Ising model on the bcc lattice, with J₁, J₂, J₃, J₅ and J₆

The infinite bcc lattice consists of the integer points (x, y, z) with all three coordinates even or all odd, with metric R² = x² + y² + z². Each site has a spin σ = ±1, and H = Σ J σᵢσⱼ, counting each pair once, with couplings labelled by symmetry class.

class | R² | example | pairs per site
1 | 3 | (0,0,0) to (1,1,1) | 4
2 | 4 | (0,0,0) to (2,0,0) | 3
3 | 8 | (0,0,0) to (2,2,0) | 6
5 | 12 | (0,0,0) to (2,2,2) | 4
6 | 16 | (0,0,0) to (4,0,0) | 3

Bound the ground-state energy per site, E₀, for (J₁, J₂, J₃, J₅, J₆) = (12, 7, 9, 2, 2), (−6, −1, 3, 1, 2), (20, 16, 6, 3, −1) and (8, 2, 2, 1, −1).

With spatial averages C = ⟨σᵢσⱼ⟩, the energy per site is E = 4J₁C₁ + 3J₂C₂ + 6J₃C₃ + 4J₅C₅ + 3J₆C₆. An inequality that holds in every state of a small cluster can be averaged over all the cluster's symmetry images. That makes it a linear constraint on these moments in any configuration, periodic or not. Below, a, b, c, … are the values on a cluster's sites, in order, and brackets give the classes of their pairs. Each step adds a constraint that the last optimum violates, and minimizes E again. The steps were picked from a wider search, with the final certificate known.

For (12, 7, 9, 2, 2), E = 48C₁ + 21C₂ + 54C₃ + 8C₅ + 6C₆. Term by term, E ≥ −137 at the moments (C₁, C₂, C₃, C₅, C₆) = (−1, −1, −1, −1, −1).
On the centred tetrahedron a (0,0,0), b (2,2,0), c (1,1,1), d (2,0,2), e (0,2,2) [ac, bc, cd, ce in class 1; ab, ad, ae, bd, be, de in 3], ⟨(a+b+c+d+e)²⟩ = 5 + 8C₁ + 12C₃ ≥ 1, as the sum is odd, so L₁ = 1 + 2C₁ + 3C₃ ≥ 0. It was −4 at the last optimum; now linear programming gives E ≥ −65 at (−1, −1, 1/3, −1, −1).
On the 8-site cluster a (0,0,0), b (2,0,0), c (0,2,0), d (2,2,0), e (1,1,1), f (0,0,2), g (2,0,2), k (0,2,2) [ae, be, ce, de, ef, eg, ek in 1; ab, ac, af, bd, bg, cd, ck, fg, fk in 2; ad, ag, ak, bc, bf, cf, dg, dk, gk in 3; bk, cg, df in 5], ⟨(a+b+c+d+2e+f+g+k)²⟩ = 11 + 28C₁ + 18C₂ + 18C₃ + 6C₅ ≥ 1, so L₂ = 5 + 14C₁ + 9C₂ + 9C₃ + 3C₅ ≥ 0. It was −18; now E ≥ −109/3 at (1, −7/9, −1, −1, −1).
On a (0,−2,0), b (−2,0,0), c (2,0,0), d (0,2,0), e (0,0,2) [ab, ac, ae, bd, be, cd, ce, de in 3; ad, bc in 6], ⟨(a+b+c+d+e)²⟩ = 5 + 16C₃ + 4C₆ ≥ 1, so L₃ = 1 + 4C₃ + C₆ ≥ 0. It was −4; now E ≥ −79/3 at (−1/2, 5/9, 0, −1, −1).
On the centred octahedron a (0,0,−2), b (0,−2,0), c (−2,0,0), d (0,0,0), e (2,0,0), f (0,2,0), g (0,0,2) [ad, bd, cd, de, df, dg in 2; ab, ac, ae, af, bc, be, bg, cf, cg, ef, eg, fg in 3; ag, bf, ce in 6], ⟨(a+b+c−d+e+f+g)²⟩ = 7 − 12C₂ + 24C₃ + 6C₆ ≥ 1, so L₄ = 1 − 2C₂ + 4C₃ + C₆ ≥ 0. It was −10/9; now E ≥ −74/3 at (−1/2, 0, 0, 2/3, −1).
On a (0,0,0), b (2,0,0), c (0,2,0), d (2,2,0), e (1,1,1), f (0,0,2), g (2,0,2), k (0,2,2), l (2,2,2) [ae, be, ce, de, ef, eg, ek, el in 1; ab, ac, af, bd, bg, cd, ck, dl, fg, fk, gl, kl in 2; ad, ag, ak, bc, bf, bl, cf, cl, dg, dk, fl, gk in 3; al, bk, cg, df in 5], ⟨(a+b+c+d+3e+f+g+k+l)²⟩ = 17 + 48C₁ + 24C₂ + 24C₃ + 8C₅ ≥ 1, so L₅ = 2 + 6C₁ + 3C₂ + 3C₃ + C₅ ≥ 0. It was −1/3; now E ≥ −23 at (−1/4, 0, −1/6, 0, −1/3).
The certificate is E + 23 = 2L₁ + L₂ + (9/2)L₃ + (3/2)L₄ + 5L₅, in which no term is negative. From above, a search of periodic cells suggests σ = −1 only where 2x − y + 5z ≡ 0, 2, 6, 12 mod 16 (8-site cell). Per cell 20 of 32, 12 of 24, 28 of 48, 16 of 32 and 16 of 24 pairs are antiparallel, which matches the optimum, so E₀ = −23.
Relative to the ordering energy (a uniformly random configuration’s energy minus this one’s), 23, the gap went 496%, 183%, 58%, 14%, 7.2%, 0, and dropping one constraint reopens it to 8.7% (L₁), 4.3% (L₂), 18% (L₃), 4.3% (L₄) or 7.2% (L₅). For general couplings the multipliers are 2J₃ − 4J₅ − 4J₆ on L₁, J₃ + 4J₅ − J₁ − 2J₆ on L₂, (3J₂ − 12J₅ + 6J₆)/2 on L₃, (12J₅ − 3J₂)/2 on L₄ and 3J₁ − 3J₃ − 8J₅ + 6J₆ on L₅. Varying J₃ alone, the proof holds for 8 ≤ J₃ ≤ 32/3.

For (−6, −1, 3, 1, 2), E = −24C₁ − 3C₂ + 18C₃ + 4C₅ + 6C₆. With L₁ to L₅, E ≥ −34 at (1, 0, 0, −1, −1).
On (0,0,0), (2,2,0), (1,1,1) [ac, bc in 1; ab in 3], (a+b−c)² ≥ 1 gives L₆ = 1 − 2C₁ + C₃ ≥ 0. It was −1; now E ≥ −22 at (3/4, 1, 1/2, −1, −1).
On (0,0,0), (1,1,1), (2,2,2) [ab, bc in 1; ac in 5], (a−b+c)² ≥ 1 gives L₇ = 1 − 2C₁ + C₅ ≥ 0. It was −3/2; now E ≥ −18 at (1/2, 0, 0, 0, −1).
On the sites of L₅, ⟨(a+b+c+d−3e+f+g+k+l)²⟩ = 17 − 48C₁ + 24C₂ + 24C₃ + 8C₅ ≥ 1, so L₈ = 2 − 6C₁ + 3C₂ + 3C₃ + C₅ ≥ 0. It was −1; now E ≥ −122/7 at (4/7, 2/7, 1/7, 1/7, −1).
On (−2,0,0), (0,0,0), (2,0,0) [ab, bc in 2; ac in 6], (a−b+c)² ≥ 1 gives L₉ = 1 − 2C₂ + C₆ ≥ 0. It was −4/7; now E ≥ −15 at (1/2, 1/3, 0, 0, −1/3).
The certificate is E + 15 = (7/4)L₄ + 2L₆ + L₇ + 3L₈ + (17/4)L₉. Take σ = −1 only where x − z ≡ 0, 2 mod 8 (4-site cell). Per cell 4 of 16, 4 of 12, 12 of 24, 8 of 16 and 8 of 12 pairs are antiparallel, which matches the optimum, so E₀ = −15.
Relative to the ordering energy, 15, the gap went 127%, 47%, 20%, 16%, 0, and dropping one constraint reopens it to 9.3% (L₄), 13% (L₆), 6.7% (L₇), 20% (L₈) or 16% (L₉). As C₅ = (1/4)L₄ − L₆ + L₇ − (1/4)L₉, any configuration within ε of E₀ has −(1/2)ε ≤ C₅ ≤ ε.

For (20, 16, 6, 3, −1), E = 80C₁ + 48C₂ + 36C₃ + 12C₅ − 3C₆. With L₁ to L₉, E ≥ −43 at (−1/2, −1, 1, 1, 1).
On (0,0,0), (2,0,0), (1,1,1) [ac, bc in 1; ab in 2], (a+b+c)² ≥ 1 gives L₁₀ = 1 + 2C₁ + C₂ ≥ 0. It was −1; now E ≥ −35 at (−1/4, −1/2, 0, 1, 1).
On a (1,1,−1), b (0,0,0), c (2,0,0), d (0,2,0), e (1,1,1) [ab, ac, ad, be, ce, de in 1; ae, bc, bd in 2; cd in 3], ⟨(a+b+c+d+e)²⟩ = 5 + 12C₁ + 6C₂ + 2C₃ ≥ 1, so L₁₁ = 2 + 6C₁ + 3C₂ + C₃ ≥ 0. It was −1; now E ≥ −101/3 at (0, −8/9, 2/3, −1, 1).
On (0,0,0), (2,0,0), (0,2,0) [ab, ac in 2; bc in 3], (a+b+c)² ≥ 1 gives L₁₂ = 1 + 2C₂ + C₃ ≥ 0. It was −1/9; now E ≥ −571/17 at (−1/34, −14/17, 11/17, −1, 1).
On the sites of L₇, (a+b+c)² ≥ 1 gives L₁₃ = 1 + 2C₁ + C₅ ≥ 0. It was −1/17; now E ≥ −1037/31 at (−1/31, −25/31, 19/31, −29/31, 1).
On a (0,0,0), b (2,0,0), c (0,2,0), d (2,2,0), e (−1,1,1), f (1,1,1), g (3,1,1), k (0,0,2), l (2,0,2), m (0,2,2), o (2,2,2), add these lines, whose means follow the arrows:
  5(af + bf + cf + df + fk + fl + fm + fo) + 2(ae + bg + ce + dg + ek + em + gl + go) → 56C₁
  3(ac + ak + bd + bl + cm + do + km + lo) + 2(ab + cd + ef + fg + kl + mo) → 36C₂
  3(am + bo + ck + dl) + 2(ad + al + bc + bk + co + dm + ko + lm) → 28C₃
  2(ao + bm + cl + dk) → 8C₅
  −2eg → −2C₆
Over 2¹¹ states the least sum is −18, so L₁₄ = 9 + 28C₁ + 18C₂ + 14C₃ + 4C₅ − C₆ ≥ 0. It was −80/31; now E ≥ −27 at (−1/2, 1/3, 0, 0, 1).
The certificate is E + 27 = L₁₁ + 2L₁₃ + (5/2)L₁₄ + (1/2)(1 − C₆). Take σ = −1 only where x + y + z ≡ 0, 1 mod 4 (4-site cell, B32 order). Per cell 8 of 16, 12 of 12, 0 of 24, 16 of 16 and 0 of 12 pairs are antiparallel, and the moments are (0, −1, 1, −1, 1), so E₀ = −27.
Relative to the ordering energy, 27, the gap went 59%, 30%, 25%, 24%, 24%, 0, and dropping one constraint reopens it to 3.0% (L₁₁), 7.4% (L₁₃) or 24% (L₁₄). The simpler choice of σ = −1 only where x − z ≡ 0 mod 4 (2-site cell) has moments (0, −1/3, −1/3, 1, 1), so the certificate's nonzero terms are L₁₁ = 2/3, L₁₃ = 2 and L₁₄ = 4/3, and it lies 2/3 + 2·2 + (5/2)·(4/3) = 8 above the lower bound.

For (8, 2, 2, 1, −1), E = 32C₁ + 6C₂ + 12C₃ + 4C₅ − 3C₆. With L₁ to L₁₄, E ≥ −19 at (−7/8, 1, 1/4, 3/4, 1).
On the sites of L₆, (a+b+c)² ≥ 1 gives L₁₅ = 1 + 2C₁ + C₃ ≥ 0. It was −1/2; now E ≥ −17 at (−1/2, 1/3, 0, 0, 1).
On a (1,−1,−1), b (−2,0,0), c (2,0,0), d (0,2,0), e (1,1,1), f (0,0,2) [ac, ce, de, ef in 1; ae, bd, bf, cd, cf, df in 3; ab, ad, af, be in a further class 4, with R² = 11; bc in 6], ⟨(a−b+2c+d+e+f)²⟩ = 9 + 12C₁ + 8C₃ − 4C₆ ≥ 1, so L₁₆ = 2 + 3C₁ + 2C₃ − C₆ ≥ 0. It was −1/2; now E ≥ −31/2 at (−1/2, 1/3, 0, 0, 1/2).
On a (1,1,−1), b (0,0,0), c (2,0,0), d (0,2,0), e (2,2,0), f (1,−1,1), g (−1,1,1), k (1,1,1), l (3,1,1), m (0,0,2), o (2,0,2), p (0,2,2), r (2,2,2), add:
  3(bk + ck + dg + dk + ek + el + gm + km + ko + lo) + 2(ab + ac + bf + bg + cf + cl + kp + kr) + ad + ae + fm + fo + gp + lr → 52C₁
  2(ak + bc + fk) + bd + bm + ce + co + gk + kl → 12C₂
  3(dm + eo) + 2(af + bp + cr) + ag + al + be + bo + cd + cm + dr + ep + fg + fl + mr + op → 24C₃
  br + cp → 2C₅
  −6gl → −6C₆
  am + ao + ap + ar + df + ef + fp + fr − 2(dl + eg + go + lm) → 0, in class 4
Over 2¹³ states the least sum is −20, so L₁₇ = 10 + 26C₁ + 6C₂ + 12C₃ + C₅ − 3C₆ ≥ 0. It was −5/2; now E ≥ −13 at (−1, 1, 1, 1, 1).
The certificate is E + 13 = 3L₁₃ + L₁₇. Take σ = −1 only where x ≡ 0 mod 2 (2-site cell, B2 order). Per cell 8 of 8, 0 of 6, 0 of 12, 0 of 8 and 0 of 6 pairs are antiparallel, which matches the optimum, so E₀ = −13.
Relative to the ordering energy, 13, the gap went 46%, 31%, 19%, 0, and dropping one constraint reopens it to 43% (L₁₃) or 19% (L₁₇). For general couplings the multipliers are 2J₁ − 6J₃ − 4J₅ on L₁₀, (2J₁ − 3J₂ − 6J₃ + 20J₅)/6 on L₁₃, 4J₁ − 6J₂ − 6J₃ − 8J₅ on L₁₅, (3J₂ + 6J₃ + 4J₅ − 2J₁)/6 on L₁₇ and (2J₁ − 3J₂ − 6J₃ − 4J₅ − 6J₆)/2 on (1 − C₆). Varying J₅ alone, the proof holds for 1/10 ≤ J₅ ≤ 1. Above 1 the structure is beaten by σ = −1 only where 3x − z ≡ 0, 2, 6 mod 12 (6-site cell), with moments (−1/3, 1/3, −1/9, −1/3, 5/9).

The searches whose results were kept took 0.5 s, with candidate clusters and inequalities already listed.